Diffusion coefficient of a two-lane exclusion process

Each site of an infinite chain is a rung, with no particle (0), one in the upper (U) or lower (L) lane, or both (2). Strings of adjacent sites change at these rates:
U0 ⇌ 0U: 4 both ways
UL ⇌ 02: 1 both ways
20 ⇌ LU: 1 both ways
2L ⇌ L2: 1/4 both ways
L0 ⇌ 0L: 1 both ways
LU ⇌ 02: 1/4 both ways
20 ⇌ UL: 1/4 both ways
2U ⇌ U2: 1/16 both ways
U ⇌ L: 1/2 forward, 1/12 back
In equilibrium the sites are independent, and 0, U, L, 2 have probabilities 1/4, 1/12, 1/2, 1/6. Particles are conserved, so there is no gap: if nothing else is conserved, hydrodynamics predicts that a wave of small wave number k relaxes at the rate Dk². Bound the Green–Kubo coefficient D.

Bounds are rounded outwards (lower ones down, upper ones up). Percentages come from the printed bounds, and the one after “at least” is rounded down.

The density is 11/12, and the particle number's variance per site is χ = 59/144. By the Varadhan–Spohn formula, Dχ is the infimum of ΣPc(d + δG)². The sum is over the forward moves, of probability P, rate c and particle displacement d, and δG is the change in any weighted count G of local patterns. G = 0 gives Dχ ≤ (1/48)(4) + (1/24) + (1/24) + (1/12)(1/4) + (1/8) + (1/24)(1/4) + (1/24)(1/4) + (1/72)(1/16) = 385/1152, so D ≤ 385/472.

Upper bounds. Let N count a pattern, with * for any site. Scaling one count optimally removes b²/A, where b = ΣPc·d·δG and A = ΣPc·δG². For G = N(2U) − N(U2), the flux Pc, in units of 1/55296, splits by (d, δG), apart from (0, 0), as (0, −1): 320, (0, 1): 320, (1, −2): 155, (1, −1): 2002, (1, 0): 15531, (1, 1): 784, (1, 2): 8. The distinct gains from a pattern of up to 2 sites that contains no 0, alone or less its mirror image:
G | b | A | D ≤
N(UL) | 5/256 | 373/2304 | 0.8100
N(U2) | 7/512 | 91/2592 | 0.8027
N(L2) | −1/256 | 55/768 | 0.8152
N(LU) − N(UL) | −5/128 | 1555/6912 | 0.7992
N(2U) − N(U2) | −7/256 | 0.07375 | 0.7910
N(2L) − N(L2) | 1/128 | 1009/6912 | 0.8147
Together, N(2U) − N(U2) and N(LU) − N(UL) have A = [[2039,−566], [−566,6220]]/27648 and b = (−7/256, −5/128). The weights −A⁻¹b = (0.430, 0.213) remove b·A⁻¹b, and give D ≤ 0.7668.

Lower bounds. Take other reversible rates a, of either sign, on the same moves, such that forward minus backward rates in a window equal h(window less its last site) − h(window less its first). Then ΣPa·δG = 0 for every G, and Cauchy–Schwarz gives Dχ ≥ (ΣPad)²/Σ(Pa²/c).
With each rule padded to 2 sites (an odd extra site goes on the right), take a = 18 for U0→0U, 11 for UL→02, 11 for 20→LU, 4 for 2L→L2, 12 for L0→0L, 5 for LU→02, 5 for 20→UL, −2 for 2U→U2, and otherwise 0. Then h = 18[U] + 12[L] + 16[2], where brackets test a pattern. So Dχ ≥ (253/72)²/(6383/144), and D ≥ 0.6798.

Optimizing over all patterns, or all such rates, within a window:
sites | independent choices of a | D ≥ | D ≤ | seconds
2 | 4 | 0.6801 | 0.7664 | <0.01
3 | 10 | 0.7294 | 0.7579 | 0.07
4 | 51 | 0.7480 | 0.7558 | 1
5 | 192 | 0.7515 | – | 3

So 0.7515 ≤ D ≤ 0.7558, a width of 0.57% of the upper bound. The uncorrelated estimate G = 0 is too high by at least 7.9%. With the same rates at other densities (a on 4 sites, G on 3):
density | bound from G = 0 | D ≥ | D ≤
67/308 | 1.330 | 1.255 | 1.286
1/2 | 1.157 | 1.066 | 1.090
19/14 | 0.4709 | 0.4375 | 0.4409
129/76 | 0.3050 | 0.2915 | 0.2927